Covering a molecule with small reduced density matrices: 8 electrons in 8 orbitals of the molecule C=C=C1N=N1 with its C2–C3 bond stretched to 1.95 Å

The molecule C₃H₂N₂ (SMILES C=C=C1N=N1, with its heavy atoms numbered from the left), with its C2–C3 bond stretched from 1.27 to 1.95 Å. Its heavy atoms lie in the yz plane. Bond lengths in Å: C1–C2 1.30; C3–N4 1.42. We keep 8 electrons in 8 atom-centred combinations of RHF/6-31G orbitals, and freeze the other 26. They are 1 = sp(C3→N4), 2 = sp(N4→C3), 3 = sp(C2→C3), 4 = sp(C3→C2), 5 = py(C1), 6 = py(C2), 7 = px(C2), 8 = px(C3).

H = Σ h_pq E_pq + ½ Σ (pq|rs)(E_pq E_rs − δ_qr E_ps), where E_pq = a_p†a_q + b_p†b_q, and a and b annihilate up and down electrons. Our bounds are for this finite model, defined by these rounded integrals, with h_pq = h_qp, (pq|rs) = (qp|rs) = (rs|pq) and all others zero. Repulsion integrals under 3 were replaced by their mean field. All energies are in millihartree.
h11 = −3045, h22 = −2551, h33 = −3085, h44 = −3201, h55 = −1933, h66 = −2713, h77 = −2672, h88 = −2743, h12 = −446, h13 = 40, h14 = −103, h15 = −12, h16 = 23, h23 = −29, h24 = −45, h25 = −3, h26 = −5, h34 = −177, h35 = 2, h36 = 11, h45 = −3, h46 = −1, h56 = −114, h78 = −36
(11|11) = 785, (11|22) = 490, (11|33) = 304, (11|44) = 590, (11|55) = 153, (11|66) = 243, (11|77) = 247, (11|88) = 567, (22|22) = 907, (22|33) = 202, (22|44) = 322, (22|55) = 120, (22|66) = 171, (22|77) = 182, (22|88) = 365, (33|33) = 744, (33|44) = 409, (33|55) = 288, (33|66) = 590, (33|77) = 561, (33|88) = 312, (44|44) = 743, (44|55) = 182, (44|66) = 314, (44|77) = 313, (44|88) = 560, (55|55) = 615, (55|66) = 334, (55|77) = 314, (55|88) = 169, (66|66) = 628, (66|77) = 532, (66|88) = 253, (77|77) = 561, (77|88) = 260, (88|88) = 551
(12|12) = 13, (13|13) = 4, (14|14) = 57, (18|18) = 50, (24|24) = 6, (34|34) = 9, (36|36) = 67, (37|37) = 64, (48|48) = 83, (56|56) = 5, (67|67) = 30, (78|78) = 4
(11|12) = 23, (11|13) = 21, (11|14) = 33, (11|16) = 11, (11|23) = −3, (11|24) = 5, (11|34) = −16, (11|36) = −3, (11|56) = −4, (11|78) = −16, (22|12) = 4, (22|13) = 18, (22|14) = 23, (22|16) = 6, (22|23) = −8, (22|24) = −40, (22|34) = −5, (22|36) = −4, (22|78) = −19, (33|12) = −3, (33|13) = −16, (33|14) = −18, (33|24) = 17, (33|34) = −17, (33|56) = −20, (44|12) = −6, (44|14) = −26, (44|24) = 31, (44|34) = −11, (44|56) = −6, (44|78) = −5, (55|13) = −6, (55|14) = −4, (55|24) = 4, (55|34) = −5, (55|56) = −12, (55|78) = −3, (66|13) = −11, (66|14) = −10, (66|16) = 4, (66|24) = 11, (66|26) = −4, (66|34) = −17, (66|56) = −11, (66|78) = −5, (77|13) = −10, (77|14) = −9, (77|16) = 3, (77|24) = 10, (77|26) = −3, (77|34) = −15, (77|56) = −10, (77|78) = −4, (88|13) = 10, (88|14) = 3, (88|16) = 5, (88|24) = 11, (88|34) = −10, (88|56) = −4, (88|78) = −11
(12|14) = 8, (14|24) = −7, (14|36) = −10, (17|18) = −3, (17|48) = −3, (18|48) = 32, (34|78) = 4, (35|36) = −8, (37|38) = 3, (37|48) = 15, (38|48) = 3, (47|48) = 3

We want to raise a lower bound on the energy E of the lowest singlet by treating small clusters of orbitals exactly. Which clusters should they be, and how much does it matter that they agree where they overlap? The variational 2-RDM (two-electron reduced density matrix) lower bound, or bootstrap, is a semidefinite program. Its unknowns are the one- and two-body moments (expectation values), and it minimizes ⟨H⟩ under conditions that the true state meets. The moments that it finds, the minimizer, need not be those of any state. They can be taken real, and averaged over spin rotations and the changes of orbitals' signs that leave H unchanged. We start with the sum rules ⟨N⟩ = 8, ⟨E_pq N⟩ = 8⟨E_pq⟩ and ⟨S²⟩ = 0, and with ⟨O†O⟩ ≥ 0 for every O that removes two electrons (the P condition), adds two (Q) or moves one (G). At each step we try several further conditions, and keep the cheapest that gains at least nine tenths as much as the best.

For orbital 1, say, α1 = a1†a1, β1 = b1†b1, α1′ = 1 − α1, n1 = E11, q1 = n1 − 1, and S1 is its spin. A configuration lists the number of electrons in each orbital. The upper bound comes from a trial state, here the lowest singlet eigenvector, at −14210.052. Its main configurations, with their weights rounded down, are 11111111 20.5%, 02111111 8.7%, 11021111 6.4%, 20111111 5.2%, 11112011 4.6%, 11201111 4.1%. Numbers are computed in floating point unless they are called proved. Proved bounds are rounded outwards. Unproved energies and gains can be off by 1 in their last digit, as we round them so that they add up. Working uses the printed numbers, an expectation value given without working uses the unrounded moments, and a 0 may be a small number rounded.

Step 1. P, Q and G give −14227.694, which leaves a gap of 17.642. We show a few of the moments, rounded, in units of 10⁻⁴. We mostly pick ones that differ a lot from the trial state's, or that a test below depends on.
moment | meaning | trial state | minimizer
S2·S8 | spin correlation of sp(N4→C3) and px(C3) | −220 | −383
S5·S6 | spin correlation of py(C1) and py(C2) | −5129 | −5274
S5·S7 | spin correlation of py(C1) and px(C2) | −495 | −677
S5·S8 | spin correlation of py(C1) and px(C3) | 446 | 621
S6·S7 | spin correlation of py(C2) and px(C2) | 445 | 636
E41 | an electron from sp(C3→N4) to sp(C3→C2) | 775 | 798
E61 | an electron from sp(C3→N4) to py(C2) | −636 | −737
Against the trial state, the minimizer changes the terms of H that move no electrons by −27.38. Among the others, it saves most on moving an electron from sp(C3→N4) to sp(C3→C2) (−2.65), then an electron from sp(C3→N4) to py(C2) (−0.96), then a pair from sp(C3→N4) to sp(C3→C2) (−0.82).

Erdahl's T1 condition is ⟨O†O + OO†⟩ ≥ 0 for any sum O of products of three annihilators. The three-body terms cancel. T2 is like T1, but for products of a creator followed by two annihilators. The negative eigenvalues of the whole T1 matrix, over spin orbitals, add up to −6282 in those units, with most weight on products of the orbitals 568 (4%), 456 (4%), 346 (4%) and 345 (4%). Those of T2 add up to −27857, led by 6†56 (2%), 5†56 (2%), 8†78 (1%) and 7†78 (1%).

To find the numbered tests, we scan thousands of simple inequalities at the minimizer, and pick a few that it breaks, favouring short ones with a large estimated gain.

(1) This tests the amplitude for moving two electrons from py(C1) and px(C2) to py(C2) and px(C3) with the T1 operators u = a5a6b7, v = b5a6a7 and w = a6b6a8, writing (u,v) for ⟨u†v + vu†⟩.
(u,u) = ⟨α5α6β7 + α5′α6′β7′⟩ = ⟨1 − α5 − α6 − β7 + α5α6 + α5β7 + α6β7⟩ = 10000 − 5089 − 4899 − 5035 + 15 + 2801 + 2233 = 26
(v,v) = ⟨β5α6α7 + β5′α6′α7′⟩ = ⟨1 − β5 − α6 − α7 + β5α6 + β5α7 + α6α7⟩ = 10000 − 5089 − 4899 − 5035 + 3531 + 2801 + 2657 = 3966
(w,w) = ⟨α6β6α8 + α6′β6′α8′⟩ = ⟨1 − α6 − β6 − α8 + α6β6 + α6α8 + β6α8⟩ = 10000 − 4899 − 4899 − 4873 + 1368 + 2194 + 2625 = 1516
(u,v) = ⟨−a5†b7†b5a7⟩ = −451
(u,w) = ⟨a8†b6†b7a5⟩ = 114
(v,w) = ⟨−a8†b6†b5a7⟩ = −1974
For O = 4u + v + w, (O,O) = 16(26) + 3966 + 1516 + 8(−451) + 8(114) + 2(−1974) = −746, which is impossible. The trial state gives 521.

We can ask that a few orbitals have a positive reduced density matrix, with only the electron numbers and spins that the other orbitals can complete. Its higher moments are new unknowns, shared with any other condition on those orbitals.
A condition's cost is its number of Lagrange multipliers: one for an equation or inequality, and r(r + 1)/2 for each spin block with r rows, which makes 6304 for P, Q and G. Its least eigenvalue is that of its matrix at the current minimizer, in the moments' units, with a row for each distinct product of operators. Its gain is the rise in the bound when we add it and solve again. A density matrix has a row for each allowed state. Higher moments are chosen to make the least eigenvalue as large as possible, even where kept conditions share them.
We rank the small sets of orbitals by an estimate of their gain, and try the leading ones and a few others. Once we have kept two sets of four orbitals, we rank only sets of three, and try a set of four only if a test points to it or it was a runner-up in the last step.
condition | cost | least eigenvalue | gain
density matrix of {2,3,6} | 105 | 77 | 0.000
density matrix of {4,5,6} | 105 | −7.6 | 0.469
density matrix of {5,6,7} | 105 | −6.4 | 0.448
density matrix of {5,6,8} | 105 | −6.6 | 0.401
density matrix of {3,4,5,6} | 945 | −3.1 | 2.810
density matrix of {5,6,7,8} | 945 | −4.0 | 1.507
We keep the density matrix of {3,4,5,6}, and the gap falls to 14.832.

T2′ extends T2 by letting each of its two squares add its own single annihilators, on any of the same orbitals, to O. Braces limit O to some orbitals. Doublet or quartet limits O to that spin. An independent density matrix keeps its higher moments to itself, which matters only if it has two or more orbitals in common with another. Occupation probabilities are only the diagonal of a density matrix: each pattern of up and down electrons on the orbitals gets a nonnegative probability. Three-positivity is ⟨O†O⟩ ≥ 0 for every O with terms of degree one and three, with the three-body moments as new unknowns.
How much of that density matrix was needed? Each of these follows from it, and is tried in its place.
condition | cost | least eigenvalue | gain | part of its gain
occupation probabilities of {3,4,5,6} | 136 | −0.07 | 0.006 | under 1%
T1 on {3,4,5,6} | 220 | −88 | 1.394 | 50%
quartet T2 on {3,4,5,6} | 300 | −61 | 0.772 | 27%
density matrices of {3,4,5}, {3,4,6}, {3,5,6} and {4,5,6} | 420 | −7.6 | 1.335 | 48%
independent density matrices of {3,4,5}, {3,4,6}, {3,5,6} and {4,5,6} | 420 | – | 1.285 | 46%
T2′ on {3,4,5,6} | 2928 | −171 | 2.149 | 76%
T1 on {3,4,5,6} plus T2′ on {3,4,5,6} | 3148 | – | 2.149 | 76%
three-positivity on {3,4,5,6} | 5732 | −116 | 2.467 | 88%

Step 2. The unit is now 10⁻³.
moment | meaning | trial state | minimizer
S1·S7 | spin correlation of sp(C3→N4) and px(C2) | −21 | −37
S2·S8 | spin correlation of sp(N4→C3) and px(C3) | −22 | −39
S5·S6 | spin correlation of py(C1) and py(C2) | −513 | −515
S6·S7 | spin correlation of py(C2) and px(C2) | 44 | 61
E41 | an electron from sp(C3→N4) to sp(C3→C2) | 78 | 80

(2) This tests the amplitude for moving two electrons from py(C1) and px(C2) to py(C2) and px(C3) with the T1 operators u = a5a6b7, v = a5b6a7 and w = a6b6a8.
(u,u) = ⟨α5α6β7 + α5′α6′β7′⟩ = ⟨1 − α5 − α6 − β7 + α5α6 + α5β7 + α6β7⟩ = 5
(v,v) = ⟨α5β6α7 + α5′β6′α7′⟩ = ⟨1 − α5 − β6 − α7 + α5β6 + α5α7 + β6α7⟩ = 306
(w,w) = ⟨α6β6α8 + α6′β6′α8′⟩ = ⟨1 − α6 − β6 − α8 + α6β6 + α6α8 + β6α8⟩ = 157
(u,v) = ⟨−a6†b7†b6a7⟩ = 41
(u,w) = ⟨a8†b6†b7a5⟩ = 12
(v,w) = ⟨a6†a8†a7a5⟩ = 189
For O = 4u − v + w, (O,O) = 16(5) + 306 + 157 − 8(41) + 8(12) − 2(189) = −67, which is impossible. The trial state gives 38.

condition | cost | least eigenvalue | gain if independent | gain
density matrix of {1,2,4} | 105 | −0.18 | – | 0.140
density matrix of {2,4,7} | 105 | 4.0 | – | 0.000
density matrix of {3,7,8} | 105 | −0.41 | – | 0.273
density matrix of {4,7,8} | 105 | −0.45 | – | 0.300
density matrix of {3,4,7,8} | 945 | −0.23 | 1.862 | 1.991
density matrix of {5,6,7,8} | 945 | −0.25 | 0.821 | 0.827
We keep the density matrix of {3,4,7,8}, and the gap falls to 12.841.

Step 3.
moment | meaning | trial state | minimizer
q6q7 | excess electrons in py(C2) times excess electrons in px(C2) | −12 | −19
S1·S7 | spin correlation of sp(C3→N4) and px(C2) | −21 | −36
S2·S8 | spin correlation of sp(N4→C3) and px(C3) | −22 | −38
S6·S7 | spin correlation of py(C2) and px(C2) | 44 | 60
E61 | an electron from sp(C3→N4) to py(C2) | −64 | −84

The negative eigenvalues of T1 add up to −509, led by 128 (5%), 567 (5%), 127 (4%) and 568 (4%). Those of T2 add up to −2353, led by 7†78 (2%), 8†78 (2%), 7†12 (1%) and 8†12 (1%).

(3) This tests the amplitude for moving two electrons from py(C2) and px(C2) to py(C1) and px(C3) with the T1 operators u = a5a6b7, v = a5b6a7 and w = a5b5a8.
(u,u) = ⟨α5α6β7 + α5′α6′β7′⟩ = ⟨1 − α5 − α6 − β7 + α5α6 + α5β7 + α6β7⟩ = 2
(v,v) = ⟨α5β6α7 + α5′β6′α7′⟩ = ⟨1 − α5 − β6 − α7 + α5β6 + α5α7 + β6α7⟩ = 306
(w,w) = ⟨α5β5α8 + α5′β5′α8′⟩ = ⟨1 − α5 − β5 − α8 + α5β5 + α5α8 + β5α8⟩ = 142
(u,v) = ⟨−a6†b7†b6a7⟩ = 40
(u,w) = ⟨−a8†b5†b7a6⟩ = 11
(v,w) = ⟨a8†b5†b6a7⟩ = 164
For O = 15u − 3v + 2w, (O,O) = 225(2) + 9(306) + 4(142) − 90(40) + 60(11) − 12(164) = −1136, which is impossible. The trial state gives 556.

condition | cost | least eigenvalue | gain if independent | gain
density matrix of {1,2,4} | 105 | −0.19 | – | 0.181
density matrix of {1,5,6} | 105 | −0.15 | 0.102 | 0.338
density matrix of {5,6,7} | 105 | −0.59 | 0.317 | 0.338
density matrix of {5,6,8} | 105 | −0.41 | 0.198 | 0.211
density matrix of {5,6,7,8} | 945 | −0.25 | 0.869 | 0.931
We keep the density matrix of {5,6,7,8}, and the gap falls to 11.910.

In one more step we solve with 4 conditions, but the one that we would keep narrows the gap by only 2%. We stop without it.

These three additions cost 2835. Leaving out each addition in turn would lose 2.120, 2.095 and 0.931. For comparison, P, Q and G would leave 6.096 with all of T1 at a cost of 15792, or 1.176 with all of T2′ at a cost of 164856.

For the conditions that we kept, the Lagrange multipliers write H as a constant plus terms with nonnegative expectation values (a sum-of-squares certificate, too long to print). Rounding them and the trial state, checking in exact arithmetic and rounding the result outwards proves −14221.963 ≤ E ≤ −14210.052.
Evaluating the certificate in the trial state shows where the remaining gap is, rounded so as to add up: 0.973 in P, 1.852 in Q, 7.364 in G, 0.514 in the density matrix of {3,4,5,6}, 0.788 in the density matrix of {3,4,7,8} and 0.419 in the density matrix of {5,6,7,8}.